Stability against breakup of charges (−1, −3, +3, +1) of masses (3, 1.5, 1, 1)

Four point charges move in continuous three-dimensional space, with H = Σ pᵢ²/2mᵢ + Σᵢ<ⱼ qᵢqⱼ/rᵢⱼ and ħ = 1. Particles 1 to 4 have charges −1, −3, +3, +1 and masses 3, 1.5, 1, 1. E is the bottom of the spectrum, at zero total momentum. Labels such as 13 name groups of particles. Is there a bound state, and by how much?

All bounds are rounded outwards (lower ones down, upper ones up). Percentages come from the printed numbers and, except the first trial function's, are rounded down.

By the HVZ theorem the continuum starts at the lowest breakup into two fragments. A trial energy proves binding only against lower bounds on those. A fragment with no attraction counts as 0, and a pair with attraction −g/r and ν = 1/mᵢ + 1/mⱼ has −g²/(2ν). Triples are bounded below by a verified local energy (Barta) or by their pairs. Upper bounds come from Gaussians or from their own breakups. Rounded outwards:
13: g = 3, ν = 4/3, energy −3.375
14: g = 1, ν = 4/3, energy −0.375
23: g = 9, ν = 5/3, energy −24.3
24: g = 3, ν = 5/3, energy −2.7
123: [−24.34336, −24.30000], not shown to be below its pair 23
124: [−2.70358, −2.70000], not shown to be below its pair 24
134: [−3.38052, −3.37500], not shown to be below its pair 13
234: [−24.33856, −24.30000], not shown to be below its pair 23

The breakups are:
fragments | their charges | energy
14 + 23 | 0, 0 | −24.675
234 + 1 | +1, −1 | [−24.33856, −24.30000]
123 + 4 | −1, +1 | [−24.34336, −24.30000]
13 + 24 | +2, −2 | −6.075
134 + 2 | +3, −3 | [−3.38052, −3.37500]
124 + 3 | −3, +3 | [−2.70358, −2.70000]
12 + 34 | −4, +4 | 0
The lowest is 14 + 23.

A first trial function is exp(−Σ aᵢⱼrᵢⱼ²), with a₁₃ = 0.0097, a₁₄ = 0.16, a₂₃ = 8.2, a₂₄ = 0.0062 and the rest zero. Its kinetic energy is (3/2)Σaν ≈ (3/2)(0.0097 × 4/3 + 0.16 × 4/3 + 8.2 × 5/3 + 0.0062 × 5/3) ≈ 20.85. Each ⟨1/r⟩ is √(8/(πΩ)), where Ω is the pair's resistance in a network of conductances aᵢⱼ: Ω₁₂ = 63.87, Ω₁₃ = 63.84, Ω₁₄ = 6.106, Ω₂₃ = 0.1219, Ω₂₄ = 65.21, Ω₃₄ = 65.19. The potential energy is 3 × 0.1997 − 3 × 0.1997 − 0.6458 − 9 × 4.571 − 3 × 0.1976 + 3 × 0.1976 ≈ −41.78. The total, about −20.93, is 15% short of −24.67500.

Sums of such Gaussians, with every aᵢⱼ locally optimized as a random search adds terms, under a growing cap on their widths, give in ball arithmetic the upper bounds U. Margins are relative, and rounded down.
Gaussians | U | margin below −24.67500 | seconds
1 | −20.943 | −15.2% | 0.04
3 | −24.470 | −0.831% | 0.2
8 | −24.651 | −0.0973% | 0.4
20 | −24.67342 | −0.00641% | 0.9
60 | −24.67439 | −0.00248% | 2.0
200 | −24.67427 | −0.00296% | 8.3

The best U stays 6.1×10⁻⁴ above the fragments' upper bound, with ⟨r₃₄⟩ = 72 in the last trial state. So no binding is found, though these bounds don't exclude it. A separate splitting of H into triples gives E ≥ −24.747, so the binding energy is at most 0.0720.